Be³⁺ in a spherical cavity with a harmonic potential: Temple and Lehmann bounds

In atomic units, H = −½∇² − 4/r + 512r² acts in the 3D continuum region r < 0.25, with ψ = 0 at r = 0.25. Enclose E, the second level with ℓ = 1. Levels are counted within that sector.

Bounds, including intermediate ones, are rounded outwards (lower ones down, upper ones up). Gaps and percentages come from the printed numbers.

If E < ρ ≤ E₃, the third level, then (H − E)(H − ρ) ≥ 0. That gives Temple's E ≥ ⟨H⟩ − variance/(ρ − ⟨H⟩) whenever ⟨H⟩ < ρ. The term 512r² is at least 0. Removing the wall at r = 0.25 lowers every level, to the Coulomb level n = 1 + 3 = 4, so E₃ ≥ −4²/(2·4²) = −0.5000. A share 0.046 of the kinetic energy holds −4/r above its level n = 2, −2/0.046. The other 0.954 sees the empty cavity, whose third level exceeds 951.1, so E₃ ≥ 0.954·951.1 − 2/0.046 ≥ 863.8. The tangent 4/r ≤ (11/32)/r² + 128/11 turns the empty cavity's Bessel order 3/2 into 5/4. That function's third positive zero exceeds 10.54, so E₃ ≥ 10.54²/0.125 − 128/11 ≥ 877.0. Take ρ = 877.

Put r = 0.25x and write the radial function as r f(x). On 0 < x < 1,
  Hf = [−8x f″ − 32f′ − (16 − 32x³)f]/x.
The measure is x⁴ dx, and f needs f(1) = 0. The first four basis functions are
  f₁ = 1 − x,  Hf₁ = 16/x + 16 + 32x² − 32x³
  f₂ = x − x²,  Hf₂ = −32/x + 64 + 16x + 32x³ − 32x⁴
  f₃ = x² − x³,  Hf₃ = −80 + 128x + 16x² + 32x⁴ − 32x⁵
  f₄ = x³ − x⁴,  Hf₄ = −144x + 208x² + 16x³ + 32x⁵ − 32x⁶
i, j | ⟨fᵢ, fⱼ⟩ | ⟨fᵢ, Hfⱼ⟩ | ⟨Hfᵢ, Hfⱼ⟩
1, 1 | 1/105 | 92/63 | 153088/495
1, 2 | 1/168 | 316/315 | 145088/495
2, 2 | 1/252 | 2798/3465 | 146944/429
1, 3 | 1/252 | 362/495 | 12839104/45045
2, 3 | 1/360 | 2258/3465 | 2336288/6435
3, 3 | 1/495 | 25418/45045 | 18381056/45045
1, 4 | 1/360 | 1928/3465 | 12601696/45045
2, 4 | 1/495 | 7996/15015 | 5603552/15015
3, 4 | 1/660 | 21886/45045 | 6548224/15015
4, 4 | 1/858 | 436/1001 | 367500608/765765

The 2×2 secular equation ε² − 653.188ε + 73178.8 ≈ 0 has roots 143.61 and 509.59 (rounded up), so E ≤ 509.59. Lehmann's vector, which maximizes the Temple bound, is near
  f = 5f₁ − 6f₂ = 5 − 11x + 6x²,
  Hf = 272/x − 304 − 96x + 160x² − 352x³ + 192x⁴,
with ⟨H⟩ = 37336/165 ≈ 226.28 and variance 52800. Subtracting 52800/650.7 ≈ 81.14 gives E ≥ 145.1.
The 3×3 secular equation ε³ − 1730.38ε² + 746899ε − 7.43975e7 ≈ 0 has roots 143.17, 461.73 and 1125.5 (rounded up), so E ≤ 461.73. Lehmann's vector is near
  f = 7f₁ − 18f₂ + 10f₃ = 7 − 25x + 28x² − 10x³,
  Hf = 688/x − 1840 + 992x + 384x² − 800x³ + 896x⁴ − 320x⁵,
with ⟨H⟩ = 414520/897 ≈ 462.12 and variance 15280. Subtracting 15280/414.9 ≈ 36.83 gives E ≥ 425.2.
The 4×4 secular equation ε⁴ − 3666.6374ε³ + 3.9390536e6 ε² − 1.4167000e9 ε + 1.3238932e11 ≈ 0 has roots 143.10, 452.20, 976.85 and 2094.6 (rounded up), so E ≤ 452.20. Lehmann's vector is near
  f = 7f₁ + 4f₂ − 46f₃ + 32f₄ = 7 − 3x − 50x² + 78x³ − 32x⁴,
  Hf = −16/x + 4048 − 10432x + 6144x² + 416x³ − 1600x⁴ + 2496x⁵ − 1024x⁶,
with ⟨H⟩ = 377132/825 ≈ 457.1 and variance 4442. Subtracting 4442/419.9 ≈ 10.6 gives E ≥ 446.5.

More polynomials close the gap, which is given relative to Δ = E₃ − E ≈ 468:
functions | Ritz upper | Temple with Ritz's vector | Lehmann lower | gap/Δ | seconds
2 | 510 | 121 | 145 | 0.78 | 0.003
3 | 462 | 421 | 427 | 0.075 | 0.003
4 | 452.2 | 431.9 | 446.7 | 0.012 | 0.004
5 | 450.79 | 449.78 | 450.35 | 9.4e-4 | 0.005
7 | 450.6990 | 450.6937 | 450.6962 | 6.0e-6 | 0.009
9 | 450.6987377 | 450.6987291 | 450.6987332 | 9.6e-9 | 0.01

The lower bound that each floor gives, with four functions (the last is min Hψ/ψ for a polynomial with two nodes):
floor | ρ | Lehmann
free atom | −0.5 | no bound
shared kinetic energy | 863.8 | 446.37
inverse-square tangent | 877 | 446.70
local energy | 919 | 447.65
At ρ = 877, raising the lower bound from 446.7 to 450.6987332 closes 73% of the 4-function gap.

Local-energy bounds on the lowest level at four values of ℓ:
ℓ | lower | upper
0 | 45.94 | 45.95
1 | 143.09 | 143.10
2 | 253.25 | 253.26
3 | 381.73 | 381.74
So E lies above the lowest levels of ℓ = 0, 1, 2 and 3.